A moment bootstrap for the extended Hubbard model on the decorated honeycomb lattice at n = 1

Spin-½ electrons move on an infinite two-dimensional lattice with sites A, B, C, D and E in each cell. Each cell's bonds, with the far end's cell offset in brackets, are A–C, B–C, B–D, B–E, D–A(1,0), E–A(0,1). Coordination numbers are 3 for A and B, and 2 for C, D and E.

  H = Σ_bonds [−t T_ij + V q_i q_j] + Σ_sites (U/2) q_i²,

with T_ij = Σ_σ (c†_iσ c_jσ + h.c.) and q_i = n_i − 1. Here t = 1, V = 3 and U = 6. There is n = 1 electron per site, and e is the ground-state energy per site. Which families of operators raise the lower bound on e most?

Bounds on e are rounded outwards (lower ones down, upper ones up). Gaps and percentages come from the rounded bounds.

For any operators O_a, the matrix ⟨O_a† O_b⟩ is positive semidefinite. The expectation values (moments) of a ground state averaged over the symmetries of H, particle–hole included, obey this. So the least energy of all symmetric moments that do, and that have the given density, is a lower bound, which a sum of squares certifies. Sites are named by position, so B10 is site B of cell (1,0). The equations of motion
  [c↑(A11), H] = −[c↑(D01) + c↑(E10) + c↑(C11)] + 6(n↓(A11) − ½) c↑(A11) + 3 [q(D01) + q(E10) + q(C11)] c↑(A11),
  [c↑(C00), H] = −[c↑(A00) + c↑(B00)] + 6(n↓(C00) − ½) c↑(C00) + 3 [q(A00) + q(B00)] c↑(C00)
suggest which O to try.

Positive density matrices on single bonds, kept throughout, give e ≥ −2.7187. At that optimum the amplitudes g = ⟨c†_i↑ c_j↑⟩ around site A have Σg² = 3 × 0.496² ≈ 0.738, above Pauli's limit ⟨n↑⟩(1 − ⟨n↑⟩) = 0.500 × 0.500 ≈ 0.250. Operators are taken from windows: those of radius 0 to 5, counted in bonds, around the sites A00 C00 hold 2, 5, 9, 15, 23 and 35 sites. Taking as O every c_i and c†_i in the largest window gives −1.8640. That optimum has Σg² = 3 × 0.273² ≈ 0.224. The site is empty, spin up, spin down or doubly occupied with probabilities 0.459, 0.041, 0.041 and 0.459, for which Cauchy–Schwarz allows 0.041(√0.459 + √0.459)² ≈ 0.075, so no state has these moments. Adding b_iσ = (2n_i,−σ − 1)c_iσ gives −1.6516. With windows of radius 0, 1, 2, 3 and 5 this bound is −2.7187, −1.7178, −1.6735, −1.6577 and −1.6516.

Upper bounds come from trial states. Uncorrelated sites, filled at random so as to minimize just the on-site terms, have energy 0. A Hartree–Fock state (local spins up to 0.37, a net spin of 0.10 per site) gives e ≤ −0.6355. Separate strips holding 17/18 of the bonds, in matrix-product states of bond dimension 120, give e ≤ −0.6913. Large domains of trial states with densities 4/5 and 6/5 give e ≤ −0.9751. A gap is the distance from a lower bound to −0.9751, relative to the energy 0.9751 gained over the uncorrelated sites.

Each round now tries every remaining family and keeps the best. One-site operators fill the window of radius 4, and the others that of radius 3, which has 14 bonds. Here a pair i, j is a bond; a triple i, j, k is any three connected sites; l is two bonds from i; S is the spin. Adjoints and all spin components are included. The 4-site ρ is the density matrix of the sites B00 C00 D00 E00. A ground state also has ⟨[H, O]⟩ = 0, which is tried for number-conserving O of low degree whose equation needs no new moments. Each entry is the rise of the rounded lower bound, in percent of the distance 0.6765 from −1.6516 to the upper bound, and 0 stands for anything under 0.05.
family | new moments at first | round 1 | round 2 | round 3 | round 4 | round 5 | round 6
{n_i, n_i², S_i, c†_i c_j} | 175 | 72.6 | 4.4 | kept | kept | kept | kept
{c_i c_i, c_i c_j} | 60 | 0 | 0 | 0.7 | kept | kept | kept
q_i c_j | 106 | 79.8 | 2.2 | 0.4 | 0.5 | kept | kept
S_i c_j | 128 | 16.2 | 0.8 | 0 | 0 | 1.2 | kept
c†_i c_j c_j | 106 | 4.6 | 0.4 | 0 | 0 | 0.9 | 1.7
S_i b_j | 128 | 16.2 | 0.4 | 0 | 0 | 0.1 | 0.1
q_i q_j c_k | 285 | 0 | 0.4 | 0 | 0 | 0.7 | 0.7
c_i c_l | 53 | 0 | 0 | 0 | 0.5 | 0.4 | 0
S_i c_l | 190 | 0.3 | 0 | 0 | 0 | 0.2 | 0.2
S_i S_l | 73 | 0 | 0 | 0 | 0 | 0 | 0
4-site ρ | 105 | 86.3 | kept | kept | kept | kept | kept
⟨[H, O]⟩ = 0 | 0 | no equations | no equations | no equations | no equations | 0.6 | 0.5
Once q_i c_j is in, the gain from S_i c_j grows from 0% to 1.2%. Once q_i c_j is in, the gain from c†_i c_j c_j grows from 0% to 0.9%. Most of what q_i c_j offered in round 1 is also supplied by 4-site ρ. Most of what {n_i, n_i², S_i, c†_i c_j} offered in round 1 is also supplied by 4-site ρ.

In the ladder each row adds to those above it. The last columns are some uncertified means at one optimum. Sums and limits use their unrounded values.
added | moments | largest matrix | seconds for this solve alone | lower bound | gap | q_i² on A and B | q_i² on C, D and E | T_ij | q_i q_j | S_i·S_j | Σg² | its Cauchy–Schwarz limit
bonds only | 8 | 4 | <0.1 | −2.7187 | 179% | 0.562 | 0.562 | 1.985 | −0.562 | −0.328 | 0.738 | 0.246
c_i | 22 | 35 | <0.1 | −1.8640 | 91% | 0.919 | 0.919 | 1.094 | −0.919 | −0.061 | 0.224 | 0.075
b_i | 64 | 70 | <0.1 | −1.6516 | 69% | 0.626 | 0.626 | 1.063 | −0.626 | −0.179 | 0.212 | 0.234
4-site ρ | 169 | 70 | 0.2 | −1.0678 | 9.5% | 0.814 | 0.930 | 0.697 | −0.800 | −0.047 | 0.091 | 0.151
{n_i, n_i², S_i, c†_i c_j} | 337 | 75 | 0.4 | −1.0379 | 6.4% | 0.812 | 0.893 | 0.687 | −0.777 | −0.048 | 0.089 | 0.153
{c_i c_i, c_i c_j} | 392 | 75 | 0.4 | −1.0333 | 6.0% | 0.781 | 0.819 | 0.720 | −0.717 | −0.061 | 0.097 | 0.171
q_i c_j | 492 | 98 | 0.4 | −1.0296 | 5.6% | 0.779 | 0.823 | 0.701 | −0.724 | −0.062 | 0.092 | 0.172
S_i c_j | 658 | 126 | 0.8 | −1.0213 | 4.7% | 0.786 | 0.823 | 0.689 | −0.727 | −0.057 | 0.089 | 0.168
c†_i c_j c_j | 846 | 154 | 1 | −1.0095 | 3.5% | 0.813 | 0.869 | 0.661 | −0.766 | −0.048 | 0.082 | 0.152
A spin with three neighbours has Σ_j S_i·S_j ≥ −1.25. In the row 'b_i', site A holds a spin with probability 0.374, which allows −0.468, yet the sum is −0.536. The later rows respect this to 0.01 at that site.

From the bound −1.0095 after round 6, leaving out c_i costs 0.0235; 4-site ρ costs 0.0199; q_i c_j costs 0.0188; S_i c_j costs 0.0139; {n_i, n_i², S_i, c†_i c_j} costs 0.0125; c†_i c_j c_j costs 0.0118; b_i costs 0.0047; {c_i c_i, c_i c_j} costs next to nothing.

The gap 0.0344 of the best bound splits among the terms of H by the difference of their uncertified means:
term | coefficient per site | mean in the bound | in the best trial state | part of the gap
q_i² on A and B | 1.2 | 0.8131 | 0.8669 | 0.065
q_i² on C, D and E | 1.8 | 0.8688 | 0.9090 | 0.072
T_ij | −1.2 | 0.6606 | 0.5888 | 0.086
q_i q_j | 3.6 | −0.7656 | −0.8181 | −0.189

Result: −1.0095 ≤ e ≤ −0.9751, a gap of 3.5%. The best single-domain mean-field energy found, −0.6355, is too high by 0.3396 to 0.3740.